Supersymmetric fermions on a graph of seven sites and eleven bonds

Spinless fermions may not occupy both ends of a bond, and the bonds are 1–2, 1–3, 2–4, 2–5, 3–4, 3–5, 3–6, 4–5, 5–6, 5–7, 6–7. Pᵢ projects on the states with all neighbours of i empty, and H = Σᵢ λᵢ²Pᵢ + Σ λᵢλⱼ(Pᵢc†ᵢcⱼPⱼ + h.c.), the second sum over bonds. Find the lowest eigenvalue E₀, and the particle numbers N at which it occurs, for
  (a) λ = (3, 2, 2, 1, 3, 1, 1)
  (b) λ = (2, 2, 1, 2, 2, 1, 1)
  (c) λ = (2, 1, 2, 1, 2, 1, 1)
  (d) λ = (1, 3, 3, 1, 1, 1, 1)

(a) Q = Σ λᵢcᵢPᵢ has Q² = 0 and QQ† + Q†Q = H. So H ≥ 0, and Q pairs every state of positive energy with one of the other parity. Counting configurations by N gives Witten's index 1 − 7 + 10 − 3 = 1, so E₀ = 0. With kets listing the occupied sites, created in ascending order, Q|i⟩ = λᵢ|∅⟩ and
  Q|14⟩ = −|1⟩ + 3|4⟩; Q|15⟩ = −3|1⟩ + 3|5⟩; Q|16⟩ = −|1⟩ + 3|6⟩; Q|17⟩ = −|1⟩ + 3|7⟩; Q|23⟩ = −2|2⟩ + 2|3⟩; Q|26⟩ = −|2⟩ + 2|6⟩; Q|27⟩ = −|2⟩ + 2|7⟩; Q|37⟩ = −|3⟩ + 2|7⟩; Q|46⟩ = −|4⟩ + |6⟩; Q|47⟩ = −|4⟩ + |7⟩
  Q|146⟩ = |14⟩ − |16⟩ + 3|46⟩; Q|147⟩ = |14⟩ − |17⟩ + 3|47⟩; Q|237⟩ = |23⟩ − 2|27⟩ + 2|37⟩
On N = 1 to 3, Q has the ranks 1, 6, 3, whatever the λ, as rescaling each ket by the product of its λᵢ shows. A sector has as many zero-energy states as configurations, minus the ranks of Q into it and out of it. At N = 2 the number of zero-energy states is 10 − 6 − 3 = 1, namely −27|16⟩ + 27|17⟩ − 10|23⟩ + 45|26⟩ − 25|27⟩ − 20|37⟩ − 9|46⟩ + 9|47⟩. On that state Q gives the coefficients 27 − 27 on |1⟩, 20 − 45 + 25 on |2⟩, −20 + 20 on |3⟩, 9 − 9 on |4⟩, −81 + 90 − 9 on |6⟩, 81 − 50 − 40 + 9 on |7⟩, and Q† gives 27 − 27 on |146⟩, −27 + 27 on |147⟩, −10 + 50 − 40 on |237⟩. All these sums vanish. So E₀ = 0, and it occurs only at N = 2.

(b) Now
  Q|14⟩ = −2|1⟩ + 2|4⟩; Q|15⟩ = −2|1⟩ + 2|5⟩; Q|16⟩ = −|1⟩ + 2|6⟩; Q|17⟩ = −|1⟩ + 2|7⟩; Q|23⟩ = −|2⟩ + 2|3⟩; Q|26⟩ = −|2⟩ + 2|6⟩; Q|27⟩ = −|2⟩ + 2|7⟩; Q|37⟩ = −|3⟩ + |7⟩; Q|46⟩ = −|4⟩ + 2|6⟩; Q|47⟩ = −|4⟩ + 2|7⟩
  Q|146⟩ = |14⟩ − 2|16⟩ + 2|46⟩; Q|147⟩ = |14⟩ − 2|17⟩ + 2|47⟩; Q|237⟩ = |23⟩ − |27⟩ + 2|37⟩
On N = 1 to 3, Q has the ranks 1, 6, 3. At N = 2 the number of zero-energy states is 10 − 6 − 3 = 1, namely −3|16⟩ + 3|17⟩ − |23⟩ + 6|26⟩ − 5|27⟩ − 2|37⟩ − 3|46⟩ + 3|47⟩. On that state Q gives the coefficients 3 − 3 on |1⟩, 1 − 6 + 5 on |2⟩, −2 + 2 on |3⟩, 3 − 3 on |4⟩, −6 + 12 − 6 on |6⟩, 6 − 10 − 2 + 6 on |7⟩, and Q† gives 6 − 6 on |146⟩, −6 + 6 on |147⟩, −1 + 5 − 4 on |237⟩. All these sums vanish. So E₀ = 0, and it occurs only at N = 2.

(c) Now
  Q|14⟩ = −|1⟩ + 2|4⟩; Q|15⟩ = −2|1⟩ + 2|5⟩; Q|16⟩ = −|1⟩ + 2|6⟩; Q|17⟩ = −|1⟩ + 2|7⟩; Q|23⟩ = −2|2⟩ + |3⟩; Q|26⟩ = −|2⟩ + |6⟩; Q|27⟩ = −|2⟩ + |7⟩; Q|37⟩ = −|3⟩ + 2|7⟩; Q|46⟩ = −|4⟩ + |6⟩; Q|47⟩ = −|4⟩ + |7⟩
  Q|146⟩ = |14⟩ − |16⟩ + 2|46⟩; Q|147⟩ = |14⟩ − |17⟩ + 2|47⟩; Q|237⟩ = |23⟩ − 2|27⟩ + |37⟩
On N = 1 to 3, Q has the ranks 1, 6, 3. At N = 2 the number of zero-energy states is 10 − 6 − 3 = 1, namely −6|16⟩ + 6|17⟩ − 5|23⟩ + 15|26⟩ − 5|27⟩ − 5|37⟩ − 3|46⟩ + 3|47⟩. On that state Q gives the coefficients 6 − 6 on |1⟩, 10 − 15 + 5 on |2⟩, −5 + 5 on |3⟩, 3 − 3 on |4⟩, −12 + 15 − 3 on |6⟩, 12 − 5 − 10 + 3 on |7⟩, and Q† gives 6 − 6 on |146⟩, −6 + 6 on |147⟩, −5 + 10 − 5 on |237⟩. All these sums vanish. So E₀ = 0, and it occurs only at N = 2.

(d) Now
  Q|14⟩ = −|1⟩ + |4⟩; Q|15⟩ = −|1⟩ + |5⟩; Q|16⟩ = −|1⟩ + |6⟩; Q|17⟩ = −|1⟩ + |7⟩; Q|23⟩ = −3|2⟩ + 3|3⟩; Q|26⟩ = −|2⟩ + 3|6⟩; Q|27⟩ = −|2⟩ + 3|7⟩; Q|37⟩ = −|3⟩ + 3|7⟩; Q|46⟩ = −|4⟩ + |6⟩; Q|47⟩ = −|4⟩ + |7⟩
  Q|146⟩ = |14⟩ − |16⟩ + |46⟩; Q|147⟩ = |14⟩ − |17⟩ + |47⟩; Q|237⟩ = |23⟩ − 3|27⟩ + 3|37⟩
On N = 1 to 3, Q has the ranks 1, 6, 3. At N = 2 the number of zero-energy states is 10 − 6 − 3 = 1, namely −57|16⟩ + 57|17⟩ − 6|23⟩ + 38|26⟩ − 20|27⟩ − 18|37⟩ − 57|46⟩ + 57|47⟩. On that state Q gives the coefficients 57 − 57 on |1⟩, 18 − 38 + 20 on |2⟩, −18 + 18 on |3⟩, 57 − 57 on |4⟩, −57 + 114 − 57 on |6⟩, 57 − 60 − 54 + 57 on |7⟩, and Q† gives 57 − 57 on |146⟩, −57 + 57 on |147⟩, −6 + 60 − 54 on |237⟩. All these sums vanish. So E₀ = 0, and it occurs only at N = 2.